The first gap of the optical superlattice −2 cos 2x + 3 cos 4x − 5 cos 6x + 6 cos 8x

An atom on the infinite line has H = −d²/dx² + V with V = −2 cos 2x + 3 cos 4x − 5 cos 6x + 6 cos 8x, of period π, in recoil units. Bound the gap between bands 1 and 2.

Bounds are rounded outwards (lower ones down, upper ones up). Percentages, and bounds on the gap for this V, come from the printed numbers.

V is even, so by Floquet theory gap n lies between the levels aₙ and bₙ that grow out of cos nx and sin nx. Here they are a₁ and b₁, of antiperiod π. Subdividing the period proves V ≥ v = −9.38, against −16 from the amplitudes alone.

a₁ is the lowest level among cos x, cos 3x, cos 5x, …, where
V cos x = −cos x + 0.5 cos 3x − cos 5x + 0.5 cos 7x + 3 cos 9x
V cos 3x = 0.5 cos x − 2.5 cos 3x + 2 cos 5x + 1.5 cos 7x − 2.5 cos 9x + 3 cos 11x
V cos 5x = −cos x + 2 cos 3x − cos 7x + 1.5 cos 9x − 2.5 cos 11x + 3 cos 13x
V cos 7x = 0.5 cos x + 1.5 cos 3x − cos 5x − cos 9x + 1.5 cos 11x − 2.5 cos 13x + 3 cos 15x
V cos 9x = 3 cos x − 2.5 cos 3x + 1.5 cos 5x − cos 7x − cos 11x + 1.5 cos 13x − 2.5 cos 15x + 3 cos 17x
Twice the mean of f(H − E)g, for f and g up to cos 9x, is the matrix

  [−E, 0.5, −1, 0.5, 3]
  [0.5, 6.5 − E, 2, 1.5, −2.5]
  [−1, 2, 25 − E, −1, 1.5]
  [0.5, 1.5, −1, 49 − E, −1]
  [3, −2.5, 1.5, −1, 81 − E]

At E = −0.228 its pivots in Gaussian elimination (exact in sign) are 0.228, 5.63, 17.7, 48.1 and −0.103. As one is negative, min–max gives a₁ < −0.228. On the omitted waves H − E ≥ q² + v − E, where q ≥ 11 is the wave number. So the Schur complement is at least the matrix minus Σ uuᵀ/(q² + v − E), with u each wave's column of couplings. For the lower bound take E = −0.23:

omitted | u | denominator
cos 11x | (0, 3, −2.5, 1.5, −1) | 121 − 9.38 + 0.23 = 111.85
cos 13x | (0, 0, 3, −2.5, 1.5) | 169 − 9.38 + 0.23 = 159.85
cos 15x | (0, 0, 0, 3, −2.5) | 225 − 9.38 + 0.23 = 215.85
cos 17x | (0, 0, 0, 0, 3) | 289 − 9.38 + 0.23 = 279.85

The entries that change are
(2, 2): 6.73 − 9/111.85 ≈ 6.64954
(2, 3): 2 + 7.5/111.85 ≈ 2.06705
(2, 4): 1.5 − 4.5/111.85 ≈ 1.45977
(2, 5): −2.5 + 3/111.85 ≈ −2.47318
(3, 3): 25.23 − 6.25/111.85 − 9/159.85 ≈ 25.11782
(3, 4): −1 + 3.75/111.85 + 7.5/159.85 ≈ −0.91955
(3, 5): 1.5 − 2.5/111.85 − 4.5/159.85 ≈ 1.44950
(4, 4): 49.23 − 2.25/111.85 − 6.25/159.85 − 9/215.85 ≈ 49.12909
(4, 5): −1 + 1.5/111.85 + 3.75/159.85 + 7.5/215.85 ≈ −0.92838
(5, 5): 81.23 − 1/111.85 − 2.25/159.85 − 6.25/215.85 − 9/279.85 ≈ 81.14587

The pivots become 0.230, 5.56, 17.5, 48.0 and 0.132. As none is negative, a₁ ≥ −0.23.

b₁ is the lowest level among sin x, sin 3x, sin 5x, …, where
V sin x = sin x − 2.5 sin 3x + 4 sin 5x − 5.5 sin 7x + 3 sin 9x
V sin 3x = −2.5 sin x + 2.5 sin 3x − 4 sin 5x + 1.5 sin 7x − 2.5 sin 9x + 3 sin 11x
V sin 5x = 4 sin x − 4 sin 3x − sin 7x + 1.5 sin 9x − 2.5 sin 11x + 3 sin 13x
V sin 7x = −5.5 sin x + 1.5 sin 3x − sin 5x − sin 9x + 1.5 sin 11x − 2.5 sin 13x + 3 sin 15x
V sin 9x = 3 sin x − 2.5 sin 3x + 1.5 sin 5x − sin 7x − sin 11x + 1.5 sin 13x − 2.5 sin 15x + 3 sin 17x
Up to sin 9x the matrix is

  [2 − E, −2.5, 4, −5.5, 3]
  [−2.5, 11.5 − E, −4, 1.5, −2.5]
  [4, −4, 25 − E, −1, 1.5]
  [−5.5, 1.5, −1, 49 − E, −1]
  [3, −2.5, 1.5, −1, 81 − E]

At E = 0.419 its pivots are 1.58, 7.13, 13.7, 5.18 and −1.14. As one is negative, b₁ < 0.419. For the lower bound take E = 0.406:

omitted | u | denominator
sin 11x | (0, 3, −2.5, 1.5, −1) | 121 − 9.38 − 0.406 = 111.214
sin 13x | (0, 0, 3, −2.5, 1.5) | 169 − 9.38 − 0.406 = 159.214
sin 15x | (0, 0, 0, 3, −2.5) | 225 − 9.38 − 0.406 = 215.214
sin 17x | (0, 0, 0, 0, 3) | 289 − 9.38 − 0.406 = 279.214

The entries that change are
(2, 2): 11.094 − 9/111.214 ≈ 11.013075
(2, 3): −4 + 7.5/111.214 ≈ −3.932562
(2, 4): 1.5 − 4.5/111.214 ≈ 1.459537
(2, 5): −2.5 + 3/111.214 ≈ −2.473025
(3, 3): 24.594 − 6.25/111.214 − 9/159.214 ≈ 24.481274
(3, 4): −1 + 3.75/111.214 + 7.5/159.214 ≈ −0.919175
(3, 5): 1.5 − 2.5/111.214 − 4.5/159.214 ≈ 1.449257
(4, 4): 48.594 − 2.25/111.214 − 6.25/159.214 − 9/215.214 ≈ 48.492695
(4, 5): −1 + 1.5/111.214 + 3.75/159.214 + 7.5/215.214 ≈ −0.928110
(5, 5): 80.594 − 1/111.214 − 2.25/159.214 − 6.25/215.214 − 9/279.214 ≈ 80.509602

The pivots become 1.59, 7.09, 13.7, 5.27 and 0.172. As none is negative, b₁ ≥ 0.406.

So 0.634 ≤ b₁ − a₁ ≤ 0.649. With other numbers of waves in each sector:

waves | a₁ | b₁ | uncertainty/gap | time
1 | [−0.80, 0.01] | [−2.6, 2.1] | 865% | 2 ms
2 | [−0.28, −0.03] | [−0.1, 1.4] | 275% | 2 ms
3 | [−0.25, −0.09] | [0.27, 1.00] | 140% | 2 ms
4 | [−0.25, −0.09] | [0.399, 0.481] | 38% | 2 ms
5 | [−0.2298, −0.2281] | [0.406, 0.419] | 2.3% | 4 ms
6 | [−0.22968, −0.22951] | [0.4069, 0.4105] | 0.59% | 3 ms
7 | [−0.229671, −0.229573] | [0.40708, 0.40771] | 0.11% | 3 ms
8 | [−0.229669, −0.229606] | [0.407110, 0.407127] | 0.013% | 3 ms
9 | [−0.22966677, −0.22966642] | [0.4071104, 0.4071150] | 0.00078% | 2 ms

The gap therefore lies in [0.63677682, 0.63678177]. Against b₁ ≈ 0.407111 (from a more precise calculation), the upper bound from five waves, 0.418128, is 0.011017 too high and the lower one, 0.406134, is 0.000977 too low. Using the smallest denominator throughout would leave it 0.002912 too low. Aronszajn's projection of V − v on the same waves leaves it 0.000594 too low.

A band's Wannier function is centred on x = 0 if its two edges have the same parity, and on π/2 otherwise (Kohn, Zak). Certified with up to 24 waves, and rounded outwards:

band | bottom | top | centre
1 | a₀ ≥ −0.85 | a₁ ≤ −0.22 | 0
2 | b₁ ≥ 0.40 | b₂ ≤ 2.01 | 0
3 | a₂ ≥ 4.00 | a₃ ≤ 6.13 | 0

Changing one amplitude:

amplitude of cos 8x | a₁ − b₁
−6 | [−1.20, −1.19]
0 | [−0.953, −0.952]
3 | [−0.802, −0.801]
6 | [−0.637, −0.636]
12 | [−0.290, −0.289]
18 | [0.0482, 0.0483]

The change of sign proves that gap 1 closes for some amplitude between 12 and 18.